Boundary terms in a cluster bound for the Hubbard model with exchange on a chain with triangles and four sites per cell at n = 7/8

Spin-½ electrons move on an infinite one-dimensional lattice with sites A, B, C and D in each cell. Each cell's bonds, with the far end's cell offset in brackets, are of three types:
  α: A–B, A–B(1)
  β: B–C, B–D
  γ: C–D
Coordination numbers are 2 for A, C and D, and 4 for B.

  H = Σ_bonds [−t T_ij + J S_i·S_j] + Σ_sites U d_i,

with T_ij = Σ_σ (c†_iσ c_jσ + h.c.), n_i = n_i↑ + n_i↓, d_i = n_i↑ n_i↓ and S_i the spin at i. Here t = 1, J = 2 and U = 4. There are n = 7/8 electrons per site, or 7/2 per cell, and e is the ground-state energy per site.

Take the cluster A0 B0 C0 D0 B1, with sites numbered 1 to 5 in that order. Sites are named by position, so B1 is site B of cell 1. Which equalities between the means of equivalent operators raise its lower bound on e most, starting from equal weights?

Bounds are rounded outwards (lower ones down, upper ones up). Gaps and percentages come from the printed numbers.

Averaging a ground state over the lattice's symmetries keeps its energy and gives equivalent terms equal means. The equivalent sites are C ~ D. So if a cluster operator h has the same total coefficient, for each type of term, as one cell of H − μ Σ n_i, then 4e − 3.5μ = ⟨h⟩, which is at least the lowest level λ of h over all sectors of particle number and Sᶻ. Each bound has its own best μ, and a cluster's means refer to a mixture of the lowest states of h with the right density. The cluster has the bonds α 12 15, β 23 24, γ 34. Equal weights give
  h = −(T_12 + T_15 + T_23 + T_24 + T_34) + 4(d_1 + d_3 + d_4) + 2(d_2 + d_5) + 2(S_1·S_2 + S_1·S_5 + S_2·S_3 + S_2·S_4 + S_3·S_4) − μ[(n_1 + n_3 + n_4) + 0.5(n_2 + n_5)],
and e ≥ −1.6332 at μ ≈ 1.91. The largest sector has 100 states. Some of the means that should agree are (uncertified)
  T_12 0.698, T_15 1.193;
  S_1·S_2 −0.196, S_1·S_5 −0.522;
  n_2 0.749, n_5 0.961.

Upper bounds come from trial states. Uncorrelated sites, filled at random so as to minimize just the on-site terms, have energy 0. A Hartree–Fock state in a doubled cell (local spins up to 0.42, a net spin of 0.10 per site, densities that differ by up to 0.34 on equivalent sites) gives e ≤ −1.0068. Matrix-product states of bond dimension 16, 40 and 100 give e ≤ −1.3257, −1.3496 and −1.3544. A gap is the distance from a lower bound to −1.3544, relative to the energy 1.3544 gained over the uncorrelated sites.

If operators F and G are equivalent in the lattice, a multiple of F − G may be added to h, and the best one forces ⟨F⟩ = ⟨G⟩. Below, operators are averaged over the permutations generated by (3 4). We write X_ij = Σ_σ (c†_iσ c_jσ + h.c.) n_i,−σ, Y_ij = Σ_σ (c†_iσ c_jσ + h.c.)(n_i,−σ − n_j,−σ)² and R_kij = c†_k↑ c†_k↓ (c_i↓ c_j↑ + c_j↓ c_i↑) + h.c. For the five types of operator whose means disagree most, among simple ones on up to three orbitals, imposing just the most violated relation gives
  Y_15 − Y_12, with mean 0.610: e ≥ −1.6063;
  T_15 − T_12, with mean 0.495: e ≥ −1.6136;
  S_1·S_2 − S_1·S_5, with mean 0.326: e ≥ −1.5893;
  X_51 − X_21, with mean 0.287: e ≥ −1.6215;
  X_15 − X_12, with mean 0.284: e ≥ −1.6178.
Each step below makes such trials and keeps the best, reoptimizing all coefficients. An arrow is a translation, and ~ another symmetry.
step | F | G | their sites | ⟨F⟩, ⟨G⟩ before | both after | lower bound | its rise as a share of the starting gap
1 | S_1·S_2 | S_1·S_5 | A0 B0 ~ A0 B1 | −0.196, −0.522 | −0.347 | −1.5893 | 16%
2 | Y_15 | Y_12 | A0 B1 ~ A0 B0 | 0.904, 0.744 | 0.816 | −1.5865 | 1.0%
3 | n_5 d_2 | n_2 d_5 | B1 B0 ~ B0 B1 | 0.061, 0.027 | 0.045 | −1.5789 | 2.7%
4 | X_12 | X_15 | A0 B0 ~ A0 B1 | 0.495, 0.443 | 0.476 | −1.5776 | 0.5%
5 | n_2 S_1·S_5 | n_5 S_1·S_2 | B0 A0 B1 ~ B1 A0 B0 | −0.228, −0.252 | −0.232 | −1.5769 | 0.3%
6 | n_2 T_15 | n_5 T_12 | B0 A0 B1 ~ B1 A0 B0 | 0.760, 0.730 | 0.752 | −1.5763 | 0.2%
7 | R_215 | R_512 | B0 A0 B1 ~ B1 A0 B0 | 0.121, 0.100 | 0.111 | −1.5760 | 0.1%

At step 3 the largest mismatch, 0.051 between n_5 T_12 and n_2 T_15, would have gained 0.0004, against 0.0076 for the one kept. Steps 2, 3, 4, 5, 6 and 7 bring in operators that h did not contain. Rounded to three decimals, the final certificate, at μ = 1.281, adds to h
  1.106(S_1·S_2 − S_1·S_5) + 0.298(Y_15 − Y_12) + 1.816(n_5 d_2 − n_2 d_5) + 0.358(X_12 − X_15) + 0.598(n_2 S_1·S_5 − n_5 S_1·S_2) + 0.153(n_2 T_15 − n_5 T_12) + 0.111(R_215 − R_512).
With 0, 1, 2, … electrons the lowest levels are about 0.00, −3.27, −7.17, −9.22, −10.787, −10.788, −10.788, −7.35, −3.60, 1.27, 5.75. The proved minimum gives e ≥ [−10.7880 + 1.281 × 3.5]/4 ≥ −1.5762. A separate certificate, not shown, has less rounded coefficients, and its own minimum over all particle numbers gives −1.5760.

Optimizing the weights of H's terms imposes 4 relations and gives −1.5772. Whole families, with P_ij = c†_i↑ c†_i↓ c_j↓ c_j↑ + h.c. and S_ij = ½ c†_i σ c_j + h.c. (σ being the Pauli matrices), add to that:
family | more relations | lower bound | share of that gap closed
+ X_ij | 3 | −1.5759 | 0.6%
+ n_i d_j | 3 | −1.5760 | 0.5%
+ S_k·S_ij | 1 | −1.5762 | 0.4%
+ n_k S_i·S_j | 1 | −1.5763 | 0.4%
+ d_k S_i·S_j | 1 | −1.5765 | 0.3%
+ n_i n_j | 1 | −1.5770 | 0.1%
+ d_k T_ij | 1 | −1.5770 | 0.1%
+ the families on up to two orbitals together | 10 | −1.5757 | 0.7%
+ the families on up to three orbitals together | 16 | −1.5754 | 0.8%
The single families' largest mismatches at the optimized weights are X_51 0.455 against X_21 0.401; n_1 d_2 0.026 against n_1 d_5 0.017; S_5·S_12 −0.103 against S_2·S_15 −0.130; n_5 S_1·S_2 −0.225 against n_2 S_1·S_5 −0.241; d_5 S_1·S_2 −0.003 against d_2 S_1·S_5 −0.010; n_1 n_2 0.724 against n_1 n_5 0.722; d_2 T_15 0.045 against d_5 T_12 0.041.
The families d_i d_j, R_kij, P_ij, Y_ij and n_k T_ij, with five relations in all, gain next to nothing alone and have no row. The last row took 0.4 s from a warm start, and the seven chosen relations reach 99% of its gain over their starting point.

The gap 0.2210 of the best bound splits among the terms of H by the difference of their uncertified means:
term | coefficient per site | mean in the bound | in the best trial state | part of the gap
d_i on A | 1 | 0.08220 | 0.05112 | −0.031
d_i on B | 1 | 0.06214 | 0.06485 | 0.003
d_i on C and D | 2 | 0.04332 | 0.04513 | 0.004
T_ij on α bonds | −0.5 | 1.03539 | 0.80665 | 0.114
S_i·S_j on α bonds | 1 | −0.34037 | −0.23737 | 0.103
T_ij on β bonds | −0.5 | 0.66819 | 0.60619 | 0.031
S_i·S_j on β bonds | 1 | −0.08756 | −0.06908 | 0.018
T_ij on γ bonds | −0.25 | 1.18528 | 1.18969 | −0.001
S_i·S_j on γ bonds | 0.5 | −0.46067 | −0.50072 | −0.020

Result: −1.5754 ≤ e ≤ −1.3544, a gap of 16%. The lower bound comes from adding the families on up to three orbitals together, by a separate certificate that is not shown. The best mean-field energy found, −1.0068, is too high by 0.3476 to 0.5686.